Weighted clusters for the spin-1/2 Heisenberg model in a field on the Lieb lattice, h = 2

Spins 1/2 sit on the infinite Lieb lattice (a square lattice with an extra site on every bond). Its 2D cell has three sites (A, B1, B2), and B1(0,1) is B1 shifted by (0,1) cells. Each cell's four bonds are equivalent, with J = 1: A–B1, A–B1(0,1), A–B2, A–B2(1,0).
H = Σ J Sᵢ·Sⱼ − h Σ Sᶻᵢ counts each bond once, with h = 2 and ħ = 1. Bound the ground-state energy per site, e.

Bounds are rounded outwards (lower ones down, upper ones up), and the levels in the term-by-term sum down. Gaps and percentages come from the printed numbers.

Let c be the mean of ⟨S·S⟩ over the bonds and m(A), m(B) those of ⟨Sᶻ⟩ over each letter's sites. Then e = (4/3)c − (2/3)m(A) − (4/3)m(B). Let each bond take the field 0.5 |J| from an A site and |J| from a B site. One bond splits by its total Sᶻ, with levels −0.25 ± √0.3125, −0.5, 1. Term by term, e ≥ −(4/3) × 0.8091 = −1.0788.

Any state bounds e from above. These repeat a unit along the given cell vectors, perhaps with commuting or disjoint gates on top, so that interval arithmetic can evaluate them on the infinite lattice.
optimized unit | repeated by | e ≤
three unentangled spins | (1,0) (0,1) | −0.75 + 10⁻⁶
three spins with 4 commuting gates exp(−iθSᶻSᶻ), one a bond, in local axes | (1,0) (0,1) | −0.8087
one 12-site cluster | (2,0) (0,2) | −0.8034
one 12-site cluster joined by three 4-site gates | (2,0) (0,2) | −0.8235

For Anderson's cluster bound, spread one cell's total couplings, 4 for c, −2 for m(A) and −4 for m(B), over the matching terms in a cluster, to make an operator W. Averaged over its symmetry copies, ⟨W⟩ = 3e in the ground state, so e ≥ λ/3 for its lowest eigenvalue λ. The weights can be tuned, and other terms added with weights that cancel over equivalent places, since neither changes that average. These are six of 44 clusters tried with tuned weights, each the best trade-off of bound and simplicity in its size range, except III, picked as a weaker contrast:
I, A with three of its four neighbours and one further site: A, B1, B2, B2(1,0), A(0,−1)
II, A with its four neighbours and two further sites: A, B1, B1(0,1), B2, B2(1,0), A(1,0), A(−1,0)
III, an octagon: A, B1, A(0,−1), B2(0,−1), A(−1,−1), B1(−1,0), A(−1,0), B2
IV, A with its four neighbours and four further sites: A, B1, B2, B1(0,1), B2(1,0), A(1,0), A(−1,0), A(0,1), A(0,−1)
V, a bond with its four neighbours and five further sites: A, B1, A(0,−1), B1(0,1), A(0,1), B1(0,−1), B2, B2(1,0), B1(0,2), A(1,0), A(−1,0)
VI, B1 with its two neighbours and ten further sites: B1, A(0,−1), A, B1(0,−1), B2(0,−1), B2(1,−1), B1(0,1), B2, B2(1,0), A(0,−2), A(1,−1), A(−1,−1), A(0,1)

The table has certified lower bounds on e, with the number of free weights in brackets. The gap is from a row's best bound to the best trial state's energy, relative to that energy's magnitude, 0.8235.
cluster | sites | bonds | equal weights | tuned weights | added pair terms | added three-site terms | gap | seconds
I | 5 | 4 | −0.9969 | −0.8650 (4) | −0.8645 (8) | −0.8645 (10) | 5.0% | 0.2
II | 7 | 6 | −0.9940 | −0.8514 (4) | −0.8493 (10) | −0.8485 (18) | 3.0% | 0.9
III | 8 | 8 | −0.8582 | none free | none free | none free | 4.2% | 0.4
IV | 9 | 8 | −0.9341 | −0.8407 (2) | −0.8407 (4) | −0.8407 (5) | 2.1% | 1
V | 11 | 10 | −0.9381 | −0.8398 (8) | −0.8391 (30) | −0.8383 (104) | 1.8% | 11
VI | 13 | 12 | −0.9835 | −0.8382 (16) | −0.8336 (84) | not run | 1.2% | 23
On VI, tuned weights close 91% of the gap from −0.9835 and added pair terms 2.9%. The 7 sites of II beat the 8 of III by 0.0097.

Number the sites of IV from 1 to 9. Each row's terms share its weight evenly.
for | terms | equal weight | mean in a ground state of that W | tuned weight
c | 1–2, 1–3, 1–4, 1–5 | 2 | −0.365 | 2.39
c | 2–9, 3–7, 4–8, 5–6 | 2 | 0.222 | 1.61
m(A) | 1 | −0.4 | −0.351 | −1.18
m(A) | 6, 7, 8, 9 | −1.6 | 0.498 | −0.82
m(B) | 2, 3, 4, 5 | −4 | 0.465 | −4
Equal weights let c be −0.365 on 1–2 but 0.222 on the equivalent 2–9. Tuning gives these two terms the weights 0.60 and 0.40, and both means become −0.275 in a mixture of the tuned W's lowest states. For total Sᶻ = −3/2, −1/2, 1/2, 3/2, 5/2, W's lowest levels are −1.1937, −2.4397, −2.5225, −2.5219, −2.4916, and no other sector goes below the least of them. With these rounded weights, interval Cholesky factorization proves W ≥ −2.5226, so e ≥ −0.8409. The table's −0.8407 comes from a separate certificate, with the weights tuned to seven decimals.

The best lower bound is the table's entry for VI with added pair terms, whose certificate isn't printed. So −0.8336 ≤ e ≤ −0.8235, which is 0.0735 to 0.0836 below the unentangled state's −0.75. Diagonalizing 12 sites with periods (2,0) (0,2) gives an uncertified −0.8370, which the lower bound rules out for the infinite lattice.
uncertified mean | optimum of cluster VI | best trial state | difference × coefficient in e
c | −0.2674 | −0.2624 | 0.0067
m(A) | −0.0688 | −0.0911 | 0.0149
m(B) | 0.3922 | 0.4008 | −0.0115
The last column adds up to 0.0101, which is cluster VI's gap.

Retuning cluster V, without added terms, at other values of h gives these bounds, beside its uncertified means:
h | e ≥ | c | m(A) | m(B)
0.5 | −0.5675 | −0.37 | −0.27 | 0.37
1 | −0.6495 | −0.36 | −0.27 | 0.39
1.5 | −0.7373 | −0.34 | −0.19 | 0.38
2.5 | −0.9762 | −0.13 | 0.14 | 0.41
3 | −1.1667 | 0.18 | 0.44 | 0.48
4 | −1.6667 | 0.25 | 0.50 | 0.50
Used as a trial state at another h, the original ground state has energy e + (−(1/3)m(A) − (2/3)m(B))(h − 2), which can't be below that row's bound. Since e ≤ −0.8235, h = 2.5 gives (1/3)m(A) + (2/3)m(B) ≤ (−0.9762 + 0.8235)/(−0.5) ≤ 0.306 and h = 1 gives (1/3)m(A) + (2/3)m(B) ≥ (−0.6495 + 0.8235)/1 ≥ 0.174.